Is there a gap in a qutrit chain with the moves 00 ↔ 02 and 12 ↔ 20?

Each site of an infinite chain has the states |0⟩, |1⟩, |2⟩, and H = Σhᵢ, where hᵢ acts on 2 consecutive sites as 3P₁ + P₂ + P₃, with orthogonal projectors on
P₁: |00⟩ − 2|02⟩
P₂: |12⟩ − |20⟩
P₃: |11⟩
Bound Δ, the infimum of the positive spectrum over all finite defects and domain walls between zero-energy states.

All bounds are rounded outwards (lower ones down, upper ones up). The percentage width comes from the printed bounds.

Up to period 3, the repeating patterns on which no term acts are 2 and 01.

Upper bounds. H maps a finite defect in such patterns only to other shapes and positions of it, and any positive level among these is at least Δ. A search of hundreds of defects for low levels gave these examples:
- …222 0101… and …222 12 1010… form a closed class, which stays in place. On it 2H = [[1,−1], [−1,1]]. Here there is 1 zero mode, and the next level is 1.
- …222 0 0101…, …222 12 0101…, …222 02 1010…, …222 112 1010… and …222 122 1010… form a closed class, which stays in place. On it 10H = [[11,−5,−12,0,0], [−5,10,0,−5,0], [−12,0,29,0,−5], [0,−5,0,15,0], [0,0,−5,0,5]]. Here the lowest level is at most 0.09628, a root of 20x⁴ − 120x³ + 195x² − 80x + 6.
- …0101 2 0101… belongs to a closed class of 13 shapes, which stays in place. Here the lowest level is at most 0.0192969.

On 3 sites, h₁+h₂ splits the strings on which it acts into connected classes:
000 002 012 020 022: [[12,−12,0,−12,0], [−12,30,0,0,−12], [0,0,5,−5,0], [−12,0,−5,29,0], [0,−12,0,0,24]]/10, characteristic polynomial x(125x⁴ − 1250x³ + 4125x² − 4950x + 1566), eigenvalues 0, 0.485, 1.74, 3.39, 4.39
001 021 (and 1 more with this spectrum): [[3,−6], [−6,12]]/5, eigenvalues 0, 3
011 (and 2 more with this spectrum): 1
111: 2
112 120 122 200 202: [[15,−5,0,0,0], [−5,10,0,−5,0], [0,0,5,0,−5], [0,−5,0,11,−12], [0,0,−5,−12,29]]/10, characteristic polynomial (x − 1)(20x⁴ − 120x³ + 195x² − 80x + 6), eigenvalues 0.0963, 0.470, 1, 1.85, …
121 201 (and 1 more with this spectrum): [[1,−1], [−1,1]]/2, eigenvalues 0, 1

Lower bounds. Let εₘ be the least nonzero level of m consecutive terms with open ends. Terms more than 1 apart commute, so their products are ≥ 0, and ‖h‖ ≤ 3. Squaring the block and adding its translates, as Knabe did, then gives Δ ≥ (mεₘ − 3)/(m − 1), which no length below makes positive. More flexibly, a semidefinite program makes Σᵢⱼhᵢhⱼ/(m − |i − j|) − γΣhᵢ/m + Y⊗1 − 1⊗Y ≥ 0 on the block, where Y acts on the excited states of m − 1 terms, within each class of strings that they connect. Over all translates Y cancels and only distant products are missing, so H² ≥ γH and Δ ≥ γ.
m | largest matrix | εₘ ≥ | in the class of | unknowns in Y | γ | seconds
2 | 5 | 0.0962 | 112 | 3 | fails (≈ −0.74) | 0.01
3 | 13 | 0.0192 | 0000 | 33 | fails (≈ −0.14) | 0.03
4 | 34 | 0.0192 | 00001 | 257 | 0.0192968 | 0.2
5 | 89 | 0.0192 | 000010 | – | not run | 0.07
6 | 233 | 0.0192 | 0000100 | – | not run | 0.2

What mattered at m = 4. Each version of that inequality is limited by a worst block state (uncertified), whose products at distance 0, 1, … add up to about the best γ, in units of its energy. With Y = 0 it has 4, 32, 46, 18% of its energy on successive terms (averaged over degenerate states), whereas Y forces equal shares.
version | % of its energy in the leading parts of h | products by distance | γ
Y = 0 | P₂: 73, P₃: 16, P₁: 11 | 1.214, −1.584, 0.021, ≈0 | none
no products beyond distance 1 | P₂: 72, P₁: 24, P₃: 4 | 1.485, −1.665 | none
full | P₂: 74, P₃: 20, P₁: 6 | 1.1123, −1.1117, 0.0187, ≈0 | 0.0192968

So 0.0192968 ≤ Δ ≤ 0.0192969, a width of under 0.001% of the upper bound.